Which of these steps are valid? Checking proposed lower bounds for the ¹D° energy of Sc¹⁵⁺

In Sc¹⁵⁺, N = 6 electrons move around a fixed nucleus of charge Z = 21. In atomic units their nonrelativistic Hamiltonian is H = Σ h_i + Σ 1/r_ij, with h = −½∇² − Z/r and the second sum over the 15 pairs. We bound E, the lowest energy with total spin S = 0, orbital angular momentum L = 2 and odd parity, in the continuum and not just in a basis set. H conserves those and the z components of S and L, so we fix them all. States and levels of H always mean those of this sector. Working is shown rounded, but the final bounds have been verified in interval arithmetic from the exact integrals. Bounds on E are rounded outwards, and other bounds may be too. Some working uses unrounded values, so its last digits may not match, and a number printed as zero may only be small.

Shells and pairs
The levels of h are −Z²/2n², which is −220.5 for the K shell (1s) and −55.125 for the L shell (2s and 2p). Call everything orthogonal to them external, or X. There h ≥ −Z²/18 = −24.5. The lowest occupation of the shells is K²L⁴, with a one-electron energy of −(3/2)Z² = −661.5. Its only ¹D° term comes from the configuration 1s² 2s 2p³. Call it Φ. Here are the hydrogenic pair states, with the mean number of pairs that Φ has in each.
pair | number | ⟨r₁₂⟩ | ⟨1/r₁₂⟩
1s² ¹S | 1 | 0.1042 | 13.12
1s2s ¹S | 1/2 | 0.2938 | 4.868
1s2s ³S | 3/2 | 0.2982 | 3.947
1s2p ¹P° | 3/2 | 0.2433 | 5.457
1s2p ³P° | 9/2 | 0.2563 | 4.740
2s² ¹S | 0 | 0.4031 | 3.158
2s2p ¹P° | 3/2 | 0.3203 | 4.020
2s2p ³P° | 3/2 | 0.4241 | 2.789
2p² ¹S | 0 | 0.3253 | 4.553
2p² ³P | 3/2 | 0.3438 | 3.445
2p² ¹D | 3/2 | 0.3364 | 3.888
The pairs 2s² ¹S and 2p² ¹S have the same symmetry. The element between them is 0.08989 for r₁₂.

The upper bound
Summed over the pairs, the repulsion is 13.12 + (1/2)·4.868 + (3/2)·3.947 + (3/2)·5.457 + (9/2)·4.740 + (3/2)·4.020 + (3/2)·2.789 + (3/2)·3.445 + (3/2)·3.888 = 72.2, so the hydrogenic state has the energy −589.3. With Z − q in place of Z in its orbitals, it has −(3/2)(Z² − q²) + 3.439(Z − q). That is least at q = 1.15, and gives E ≤ −591.2. Hydrogenic orbitals with the separate charges 20.6 for 1s, 19.3 for 2s and 18.3 for 2p, made orthogonal in order of n, give E ≤ −592.6.

A valid lower bound to start from
Bazley's inequality says that 1/r₁₂ ≥ Π(Π r₁₂ Π)⁻¹Π for any projector Π on pair states. For each pair we may choose Π according to where the other electrons are, since that commutes with everything that acts on the pair. Take Π to project on the KK, KL or LL pair states, whichever makes the number of K electrons 2. The resulting Hamiltonian conserves the occupation of the shells. With two K electrons, each pair within the K and L shells keeps a repulsion of 1/⟨r₁₂⟩. The exception is 2s² ¹S with 2p² ¹S, whose 2 × 2 matrix has to be inverted. That gives them 2.644 and 3.276, with −0.7305 between them. All other pairs keep nothing.

Φ keeps a repulsion of 9.600 + (1/2)·3.403 + (3/2)·3.354 + (3/2)·4.111 + (9/2)·3.902 + (3/2)·3.122 + (3/2)·2.358 + (3/2)·2.909 + (3/2)·2.973 = 57.1, which gives an energy of −604.4. Each other occupation that occurs in the sector has a floor under its energy.
occupation | one-electron energy ≥ | lowest term | repulsion kept | floor
K²L³X | −630.9 | 1s² 2s² 2p with 1s² 2p³ ²P° | 38.6 | −592.3
K²L²X² | −600.2 | 1s² 2s² with 1s² 2p² ¹S | 25.5 | −574.7
Of the remaining occupations that symmetry doesn't rule out, K²LX³ has the lowest floor, −553.3.
So −604.4 ≤ E ≤ −592.6. Here, as exercises, are some proposals for other steps that a proof might take. We set them knowing the answers, and any of them may be wrong on purpose. An operator inequality has to hold in every state, so one test function can refute it, but only an argument can confirm it.

Proposal 1
Use Temple's inequality, E ≥ μ − σ²/(β − μ), where μ and σ² are the mean and variance of H in Φ. For the second level β, take μ plus the one-electron energy needed to reach K²L³X.
Check: Here μ = −589.3 and σ² = 359. With β = −558.7, the formula gives −601.1. The inequality needs β to be above μ, and no higher than the true second level. This β assumes that an excited state has as much repulsion as Φ. But the matrix of H on Φ and the hydrogenic 1s² 2s 2p² 3p states of the same term has a second eigenvalue of −569.3, and the true second level can only be lower. So the step is false. What we have proved is that H is at least −592.3 on the sector's states orthogonal to Φ, so by the min-max principle its second level is at least that. That floor isn't clearly above μ, so Temple's inequality is of no use.

Proposal 2
Replace the repulsion by a simpler function, with 1/r₁₂ ≥ 7.8 − 12r₁₂.
Check: The function 1/r + 12r is least at r = 1/√12 = 0.289, where it is 6.93. That has to be at least 7.8, so the step is false. Summed over the pairs of Φ, the right side has the mean 15·7.8 − 12·4.35 = 64.8, against the 57.1 that Bazley's inequality keeps.

Proposal 3
Keep part of the repulsion in all the other pair states too. With ψ = 2p² ³P, V = 1/r₁₂ and Q = 1 − |ψ⟩⟨ψ|, use V ≥ 2.91|ψ⟩⟨ψ| + 0.4QVQ.
Check: Bazley's loss Δ = 3.445 − 1/0.3438 = 0.536 is a Schur complement: it is what the coupling QVψ costs when all of QVQ is there to resist it. With only 0.6 of QVQ left, the cost is Δ/0.6 = 0.894, and it is reached by f = [1 + c(r₁₂ − ⟨r₁₂⟩)]ψ with c = 1/(0.6⟨r₁₂⟩) = 4.85. So ψ can keep up to 2.552, and the step is false.

Proposal 4
Remove the angles, with 1/r₁₂ ≥ 0.7/max(r₁, r₂).
Check: The mean of 1/r₁₂ over directions is 1/max(r₁, r₂), which has the sum 73.7 in Φ. But the inequality has to hold in every direction. With the electrons on opposite sides at the same radius r, it needs 1/2r ≥ 0.7/r. So the step is false. The coefficient can be at most 1/2.

Proposal 5
Let each K electron screen the others like a point charge of 0.7. That is, for a pair with exactly one electron in the 1s orbital, take the mean of 1/r₁₂ to be at least 0.7 times the other electron's mean of 1/r.
Check: An L electron has ⟨1/r⟩ = Z/4. So the KL pairs of Φ would need a repulsion of at least 29.4, and have (1/2)·4.868 + (3/2)·3.947 + (3/2)·5.457 + (9/2)·4.740 = 37.9. So it holds in Φ. But it is false as an inequality, since an electron close to the nucleus has any large 1/r, while the potential of the 1s cloud never exceeds 21.

Proposal 6
Use the screened 2p orbitals of charge 18.3, with projector p, in place of the hydrogenic ones. For l = 1, bound the one-electron operator by h ≥ −55.37p − 35(1 − p).
Check: In the screened orbital itself ⟨h⟩ = −54.21, so no harm shows there. But h couples it to other orbitals. Its squared overlap with the true 2p is [4·18.3·21/39.3²]⁵ = 0.9766. In the true orbital the left side is −55.12, and the right side is −55.37·0.9766 − 35·0.0234 = −54.89. So the step is false. To find a valid coefficient, note that h + 35 has one negative level with l = 1, and that the next level of h is −24.50. So the mean of its inverse in the screened orbital is at most G = −0.9766/20.12 + 0.0234/10.50 = −0.04630. Since that is negative, h + 35 ≥ p/G. Any coefficient of p up to −35 + 1/G = −56.60 is therefore valid.

Proposal 7
Suppose that an outer electron feels the screening potential 5/(r + 0.036). Make its levels exactly solvable, with 5/(r + 0.036) ≥ 3/r − 0.022/r².
Check: Multiplied by r²(r + 0.036), this says that 2.00r² − 0.0860r + 0.000792 ≥ 0. That needs 0.0860 to be at most 2√(2.00·0.000792) = 0.0796. So the step is false. At r = 0.0215 the two sides are 87.0 and 91.9.